Local-energy lower bounds in the M = 0⁻ sector of charges −3, −2, +5 with masses 1, 2, 12 in a plane

Particles 1, 2 and 3 have charges −3, −2, +5 and masses 1, 2, 12, and move in a continuous plane, with 1/r potentials. With ħ = 1,
H = p₁²/2 + p₂²/4 + p₃²/24 − 15/r₁ − 10/r₂ + 6/r₁₂,
where r₁ and r₂ are measured from particle 3 and p₃ = −p₁ − p₂.
The M = 0⁻ sector has angular momentum 0 and odd parity under reflection. It has no s orbitals, so its continuum starts at E∞ = −46.15384615…, the 2p energy of the pair (1, 3), whose reduced mass is about 0.9231. Bound the bottom E₁ of its spectrum from below without knowing any higher level, with gaps relative to the binding energy B = E∞ − E₁.

Bounds and the final range are rounded outwards (lower ends down, upper ends up). Gaps come from the printed numbers.

Barta's inequality. Every function of the sector is A times a function of r₁, r₂, r₁₂, with A = x₁y₂ − y₁x₂. Take φ = N exp(−S) with N = A, which needn't be normalizable. Writing ψ = φf gives ⟨H⟩ = ∫ |φ|² Σᵢ|∇ᵢf|²/(2mᵢ) + ⟨Hφ/φ⟩, so E₁ is at least the infimum of the local energy Hφ/φ = V + Σᵢ(ΔᵢS − |∇ᵢS|² + 2∇ᵢS·∇ᵢN/N)/(2mᵢ), as the kinetic energy annihilates N. The poles of the potential V cancel if S's slope in each distance is exactly that pair's reduced mass times its attraction, divided by ½ (in a plane) plus the order of N's zero where that pair meets, here (12/13) × 15/1.5, (12/7) × 10/1.5 and −(2/3) × 6/1.5. That gives S₀ = (120/13)r₁ + (80/7)r₂ − (8/3)r₁₂ and, with θᵢ the angle at particle i,
Hφ/φ = −8152/91 + (320/13) cos θ₁ + (320/21) cos θ₂ − (800/91) cos θ₃.
This is least on a straight line, since a stationary triangle would need all three cosines' coefficients to share a strict sign. With particle 1, 2 or 3 in the middle it is −29416/273, −24296/273 or −11176/273, so E₁ ≥ −29416/273. Dropping the repulsion and p₃² gives −850/9, which is better. From above, 126 Hylleraas terms give E₁ ≤ −60.762, which sets the scale B ≈ 14.61.

Cubic corrections. Take S = S₀ + P/(ℓ² + r₁² + r₂²) with ℓ = 0.5, where the cubic P leaves those slopes unchanged wherever two particles meet. Hφ/φ is concave in P, so the best P solves a convex problem. Its terms were dropped one at a time, always the one least missed on a sample of triangles. The table admits them in the reverse order, and gives the best bound so far:
term added | E₁ ≥ | gap/B
r₂(r₁² − r₁₂²) | −29416/273 | 3.2
r₁₂² | −94.5 | 2.3
r₁³ | −85 | 1.7
r₂³ | −81.9 | 1.4
r₁₂³ | −79.8 | 1.3
r₁(r₂² − r₁₂²) | −77.4 | 1.1
[r₁r₂(r₁ + r₂ − r₁₂) + r₁₂(r₁² + r₂²)/2] | −73.3 | 0.86
r₁² | −72.2 | 0.78
r₂² | −71.4 | 0.73
r₁₂(r₁² − r₂²) | −70.66 | 0.68
With all the terms, ℓ = 0.06 gives −74.2, ℓ = 0.2 gives −71.7 and ℓ = 1 gives −74.1.

Certificates. Clearing denominators turns Hφ/φ − E into a polynomial of degree 11, and its Bernstein coefficients are checked to be nonnegative on boxes of size and shape that cover all triangles, however large. With P's coefficients rounded, which can cost a little,
P = 0.56r₁₂² − 2r₂(r₁² − r₁₂²) proves E₁ ≥ −94.8;
P = 1.5r₁₂² − 2.8r₁³ − 3.1r₂³ − 0.44r₁₂³ − 1.4r₂(r₁² − r₁₂²) proves E₁ ≥ −80.6;
P = 0.733r₁² + 1.14r₂² + 1.17r₁₂² − 4.9r₁³ − 7.63r₂³ − 2.86r₁₂³ − 3.41r₁(r₂² − r₁₂²) − 3.98r₂(r₁² − r₁₂²) + 3.48[r₁r₂(r₁ + r₂ − r₁₂) + r₁₂(r₁² + r₂²)/2] proves E₁ ≥ −71.4. On a few triangles, the local energy of S₀ compares as follows with that for the last P, whose three parts use the unrounded slopes:
r₁, r₂, r₁₂ | Hφ/φ for S₀ | S's three slopes | V | terms linear in S | quadratic term | Hφ/φ
0.2, 0.4, 0.6 | −41 | 9.55, 8.06, −0.192 | −90 | 86 | −59 | −63
0.2, 1, 1.2 | −41 | 10.5, 4.55, −0.531 | −80.00 | 88.36 | −55.52 | −47.16
0.4, 0.2, 0.2 | −89 | 6.15, 10.5, −0.315 | −57.50 | 64.88 | −57.84 | −50.46
0.4, 0.6, 0.8 | −57 | 8.41, 5.93, 0.520 | −46.7 | 35.2 | −52.0 | −63.5
0.4, 2, 2 | −73 | 10.5, 3.75, 0.0795 | −39.5 | 43.4 | −63.9 | −60.0
0.8, 1, 0.2 | −108 | 8.29, 5.32, −1.14 | 1.3 | 10.3 | −56.6 | −45.0
1, 0.4, 0.8 | −77 | 3.99, 10.5, 0.887 | −33 | 29 | −45 | −49
1.2, 1.6, 2 | −63 | 8.47, 5.01, 0.269 | −15.8 | 10.5 | −48.1 | −53.4

What holds the cubic bound down at ℓ = 0.5. The dual optimum (uncertified) is a distribution over the triangles where Hφ/φ is least. Each row merges nearby triangles and shows the heaviest:
weight | r₁, r₂, r₁₂
60% | 0.250, 0.268, 0.425
15% | 0.104, 0.104, ≈ 0 (flat)
13% | 0.256, 0.032, 0.224 (flat)
5% | infinitely large, as 1.00 : 1.00 : ≈ 0 (flat)
5% | infinitely large, as ≈ 0 : 1.00 : 1.00 (flat)
2% | ≈ 0, 0.214, 0.214 (flat)
< 1% | all others

Higher degrees. Take S = S₀ + P/(ℓ² + r₁² + r₂²)ⁿ, with P of degree 2n + 1 and ℓ from a coarse scan:
n | coefficients | ℓ | E₁ ≥ | gap/B | seconds
1 | 10 | 0.5 | −70.66 | 0.68 | 0.8
2 | 40 | 0.3 | −62.22 | 0.10 | 4
3 | 98 | 0.2 | −61.009 | 0.017 | 30
So −61.009 ≤ E₁ ≤ −60.762. The binding energy lies between 14.608 and 14.856.